Casimir inequalities for the spin-(½, 1) Heisenberg two-leg ladder

Each cell n ∈ ℤ has spins aₙ and bₙ of lengths ½ and 1 (ħ = 1), and

H = Σₙ [aₙ·aₙ₊₁ + bₙ·bₙ₊₁ + aₙ·bₙ].

Bound the ground-state energy per cell, e, in exact rationals by adding angular momenta.

Bounds and percentage ranges are rounded outwards (lower ends down, upper ends up). The gap and percentages come from the printed bounds.

Averaged over n, let x = ⟨aₙ·aₙ₊₁⟩, y = ⟨bₙ·bₙ₊₁⟩ and z = ⟨aₙ·bₙ⟩, so that e = x + y + z. A block here is two groups of spins, with one coupling inside each and one between them. The pairs in a group of total length A add up to [A(A + 1) − Σs(s + 1)]/2, and groups of lengths A ≥ B have a scalar product in [−B(A + 1), AB]. A block's lowest level is a linear inequality on the means, and a linear program combines these.

Single bonds give x ≥ −3/4, y ≥ −2 and z ≥ −1, so e ≥ −3/4 − 2 − 1 = −15/4 = −3.75.

Blocks of three spins:
- a₁·(b₁ + a₂) ≥ −½×(3/2 + 1), so x + z ≥ −5/4 (the last optimum had −7/4).
- b₂·(b₁ + b₃) ≥ −1×(2 + 1), so y ≥ −3/2 (was −2).
Then e = (x + z) + y ≥ −5/4 − 3/2 = −11/4 = −2.75. An optimal point is x = −1/2, y = −3/2, z = −3/4.

Blocks of four spins:
- a₂·(a₁ + b₂ + a₃) ≥ −½×(2 + 1), so 2x + z ≥ −3/2 (was −7/4).
- b₂·(b₁ + a₂ + b₃) ≥ −1×(5/2 + 1), so 2y + z ≥ −7/2 (was −15/4).
Then e = (1/2)(2x + z) + (1/2)(2y + z) ≥ −3/4 − 7/4 = −5/2 = −2.5. An optimal point is x = −1/4, y = −5/4, z = −1. Such blocks of five or six gain nothing in x, y and z alone.

All two-group blocks of up to six among seven consecutive spins (ordered a₁, b₁, a₂, …), with 10 unknowns, stay at −5/2.

From above, take products of blocks in which two groups at full length are coupled to their least total spin. The projection theorem gives the moments, and a bond between blocks has their product. Periods of 1, 2, 3 and 4 cells were searched.
- Single spins, repeated every two cells: point a₁, b₂ up and b₁, a₂ down. Then x = −1/4, y = −1 and z = −1/2, so e ≤ −7/4 = −1.75.
- Pairs: nothing lower was found.
- Up to five spins, repeated every four cells: couple a₁ + b₂ + a₃ (spin 2) with a₂ to total spin 3/2, pointing up, so that, for example, ⟨a₂·b₂⟩ = −3/4, ⟨a₁·a₂⟩ = −3/8, ⟨bᶻ₂⟩ = 9/10, ⟨aᶻ₁⟩ = 9/20 and ⟨aᶻ₂⟩ = −3/10; couple b₃ + a₄ + b₅ (spin 5/2) with b₄ to total spin 3/2, pointing down, so that, for example, ⟨a₄·b₄⟩ = −7/10, ⟨b₃·b₄⟩ = −7/5, ⟨aᶻ₄⟩ = −21/50, ⟨bᶻ₃⟩ = −21/25 and ⟨bᶻ₄⟩ = 3/5. Then x = (−2×3/8 − 2×189/1000)/4 = −141/500, y = (−2×189/250 − 2×7/5)/4 = −539/500 and z = (−2×189/500 − 3/4 − 7/10)/4 = −1103/2000, so e ≤ −3823/2000 = −1.9115.

Numerically, weighted clusters of 10 spins certify e ≥ −2.376 (0.7 s for the best cluster tried), and a matrix-product state of bond dimension 32 certifies e ≤ −2.32199 (0.8 s). The gap between the rational bounds −5/2 and −3823/2000 is 0.589, about 25% of |e| ≈ 2.32199. By the numerical bounds, the rational lower bound's own error is 21 to 31% of that gap.

The matrix-product state has x = −0.3405, y = −1.2696 and z = −0.7119 (uncertified). Its excess over −5/2, which includes its own error, is the sum of each inequality's slack times its multiplier:

inequality | slack | multiplier | product
2x + z ≥ −3/2 | 0.1071 | 1/2 | 0.0536
2y + z ≥ −7/2 | 0.2489 | 1/2 | 0.1245

These products, from the rounded means, add up to 0.1781.

With coupling J on the z bonds, e = x + y + Jz. Other blocks then matter too:
- a₂·(a₁ + a₃) ≥ −½×(1 + 1), so x ≥ −1/2.

J | optimal x, y, z | e ≥
0 to 1 | −1/2, −3/2, −1/2 | −2 − (1/2)J
1 to 4 | −1/4, −5/4, −1 | −3/2 − J